Stark shift of acetone cyanohydrin at 60 kV/cm

Treat acetone cyanohydrin (SMILES CC(C)(O)C#N), with the dihedral C(also bonded to N)–C–O–H near 65°, as a rigid rotor with principal axes a, b and c, ignoring nuclear spin and any torsion or inversion (whose tunnelling can average away a component of a real dipole). Its calculated dipole (B3LYP/def2-SVPD) is 3.13 D along the a axis, 1.24 D along the b axis and 0.74 D along the c axis. With no angular momentum about the field, a state is a function of the field's direction n = (x, y, z) in the frame (a, b, c). In GHz, with its rounded rotational constants, a coupling of 0.5034 per D·kV/cm and L = −i n×∇ on the unit sphere,

H = 4.761 L_x² + 2.821 L_y² + 2.743 L_z² − 94.5x − 37.5y − 22.4z.

Bound its lowest eigenvalue E, and how well 60 kV/cm orients the dipole. All claims are about this model, not about experiment.

Bounds, including derived ones and any figure marked "at least", are rounded outwards (lower ones down, upper ones up), and the field term's minimum is rounded down. Gaps and percentages come from the printed bounds.

The field term alone gives E ≥ −104.107. To use the kinetic energy, take Barta's bound E ≥ min Hψ/ψ with ψ = exp(k·n). The linear part of this local energy is (5.564k_x − 94.5)x + (7.504k_y − 37.5)y + (7.582k_z − 22.4)z, and the rest is −4.761(n×k)_x² − 2.821(n×k)_y² − 2.743(n×k)_z². Cancelling the linear part, with k ≈ (17, 5, 2.95), proves E ≥ −970, worse than before. The better choice k = (3.54, 1.3, 0.775) has

Hψ/ψ ≈ −74.803x − 27.745y − 16.524z − 6.33x² + 25.247xy + 15.479xz − 37.234y² + 9.593yz − 43.398z².

Add 46.06(x² + y² + z² − 1), which is zero, and complete the squares:

39.73(x + 0.3177y + 0.1948z − 0.9414)² + 4.815(y + 0.4855z − 0.413)² + 0.01979(z − 0.536)² − 82.097.

Done in exact fractions, this gives E ≥ −82.10.

From above, k = (3.87, 1.42, 0.85) has |⟨n⟩| = coth 2|k| − 1/(2|k|) = 0.8812074, with |k| = 4.209014, and energy (0.8812074/4.209014)(2.782·3.87² + 3.752·1.42² + 3.791·0.85² − 94.5·3.87 − 37.5·1.42 − 22.4·0.85). Hence E ≤ −80.820.

For a convergent ladder, keep the spherical harmonics up to J, and within the rest replace the field term by its minimum, about −104.107. That lowers H and leaves only shell J + 1 coupled; higher shells lie above 2.743(J + 2)(J + 3) − 104.107. At J = 0 the coupled levels solve E = −94.5²/[3(−98.5 − E)] − 37.5²/[3(−96.6 − E)] − 22.4²/[3(−96.5 − E)], and the bound is the least of all these.

J | lower | Ritz (upper) | gap/|E| | time
0 | −127 | 0 | 157% | 4 ms
1 | −118 | −57 | 75% | 5 ms
2 | −104 | −74 | 37% | 6 ms
3 | −87.5 | −79.3 | 10% | 5 ms
4 | −81.35 | −80.62 | 0.90% | 7 ms
5 | −80.877 | −80.828 | 0.061% | 8 ms
6 | −80.8522 | −80.8497 | 0.0031% | 10 ms
7 | −80.851156 | −80.851064 | 0.00011% | 10 ms
8 | −80.851125 | −80.851121 | 4.9×10⁻⁶% | 20 ms

So the exponentials miss E by 1.5% from below and 0.038% from above, and the ladder passes them at J = 4 and J = 5. Second-order perturbation theory, −(94.5²/5.564 + 37.5²/7.504 + 22.4²/7.582)/3 = −620, is too low by at least 530. Harmonic libration about the field, with quanta 23.98 and 25.60, gives half their sum less 104.107, or −79.32, too high by at least 1.5. Taken alone, the dipole along a gives [−72.985, −72.984], the dipole along b gives [−22.727, −22.726] and the dipole along c gives [−11.385, −11.384]; their sum is too low by at least 26.

E is concave in the field, and its slope against the relative field is −√(94.5² + 37.5² + 22.4²)⟨cos⟩, for the angle between dipole and field. At 59.4 and 60.6 kV/cm it is at least −79.93443 and −81.76845, against at most −80.85112 midway. So (−79.93443 + 80.85112)/0.01 ≤ √(94.5² + 37.5² + 22.4²)⟨cos⟩ ≤ (−80.85112 + 81.76845)/0.01, and for acetone cyanohydrin ⟨cos⟩ lies in [0.88052, 0.88115]. The last Ritz state has ⟨n⟩ = (0.81, 0.298, 0.178), uncertified, for a dipole along (0.908, 0.36, 0.215). The next eigenvalue of this H, 5.564 above E without a field, lies in [−55.50458, −55.50452] by the last row's matrices, which is 25.3465 to 25.3467 above it.

Gaps and ratios use the printed bounds unless stated. Intermediate decimals and uncertified values are each rounded from full precision. The comparisons with E use the table's best bounds, which are tighter than the worked exponentials'.